A two-dimensional electron and a repulsive charge in a magnetic field, with a flux line: moment bounds

In effective atomic units H = ½(p + A)² + 1/r in the continuum plane, with A_φ = 5r + 0.25/r and no spin. Enclose E, the lowest level that goes as e^(imφ) with m = −3 and vanishes at the origin.

Bounds are rounded outwards (lower ones down, upper ones up). Gaps and percentages come from the printed numbers.

The radial potential is 3.78125/r² + 1/r − 13.75 + 12.5r². Without the charge, the lowest radial function is g = r^(11/4) exp(−2.5r²), at 5. Write E = 5 − b. Then b < 0, and g as a trial gives b ≥ −1.29 > −5.

The true radial function ψ is positive, so μⱼ = ∫rʲgψ dr are moments of a positive measure. Testing the equation against rʲg gives (b + 5j)μⱼ₊₁ = −μⱼ + ½j(j + 11/2)μⱼ₋₁. From μ₀ = 1,
  μ₁ = −1/b
  μ₂ = (−μ₁ + (13/4)μ₀)/(b + 5) = (4 + 13b)/[4b(5 + b)]
  μ₃ = (−μ₂ + (15/2)μ₁)/(b + 10) = (−154 − 43b)/[4b(5 + b)(10 + b)]
  μ₄ = (−μ₃ + (51/4)μ₂)/(b + 15) = (2656 + 7006b + 663b²)/[16b(5 + b)(10 + b)(15 + b)]
  μ₅ = (−μ₄ + 19μ₃)/(b + 20) = (−178216 − 67730b − 3931b²)/[16b(5 + b)(10 + b)(15 + b)(20 + b)]
  μ₆ = (−μ₅ + (105/4)μ₄)/(b + 25) = (6290464 + 15262400b + 2143654b² + 69615b³)/[64b(5 + b)(10 + b)(15 + b)(20 + b)(25 + b)]

So every Hankel determinant of the moments is positive. Each is cleared of positive factors here, and solved within the interval left so far.
  μ₀μ₂ − μ₁²: −20 + 13b² > 0, so b ≤ −1.2403.
  μ₁μ₃ − μ₂²: 2920 + 420b − 1622b² − 169b³ > 0, which gains nothing at this precision.
  3×3, from μ₀ to μ₄: −472000 + 740000b + 985600b² − 325800b³ − 409320b⁴ − 69258b⁵ − 3211b⁶ > 0, so b ≤ −1.2751.
  3×3, from μ₁ to μ₅: 7540048000 + 4881584000b − 3053623200b² − 2636952400b³ − 822747480b⁴ − 118107348b⁵ − 7676432b⁶ − 181337b⁷ > 0, so b ≥ −1.2768.

To illustrate, take b a little off the final result. At b = −1.29, μ₁ to μ₅ are 0.775194, 0.667064, 0.590917, 0.577253 and 0.569224, and the matrix from μ₁ has pivots 0.775, 0.0169 and −0.16. At b = −1.26, μ₁ to μ₄ are 0.793651, 0.656778, 0.605904 and 0.565358, and the matrix from μ₀ has pivots 1.00, 0.0269 and −0.13. So both are excluded.

Exact root isolation continues this, with abs(b) taken at the last upper bound:
last moment | degree in b | b ≥ | b ≤ | gap/abs(b) | seconds
μ₂ | 2 | −1.290 | −1.240 | 0.039 | <0.001
μ₃ | 3 | −1.290 | −1.240 | 0.039 | <0.001
μ₄ | 6 | −1.290 | −1.275 | 0.012 | 0.002
μ₅ | 7 | −1.2768 | −1.2751 | 0.0013 | 0.003
μ₆ | 12 | −1.27678 | −1.27608 | 5.5e-4 | 0.007
μ₇ | 14 | −1.276141 | −1.276080 | 4.8e-5 | 0.007
μ₈ | 20 | −1.276141 | −1.276115 | 2.0e-5 | 0.01
μ₉ | 22 | −1.2761179 | −1.2761151 | 2.2e-6 | 0.02
μ₁₀ | 30 | −1.2761179 | −1.2761167 | 9.4e-7 | 0.04
So 6.2761167 ≤ E ≤ 6.2761179. First-order theory gives b ≈ −√5·Γ(13/4)/Γ(15/4) ≈ −1.2888, which overstates the repulsion by 0.99%.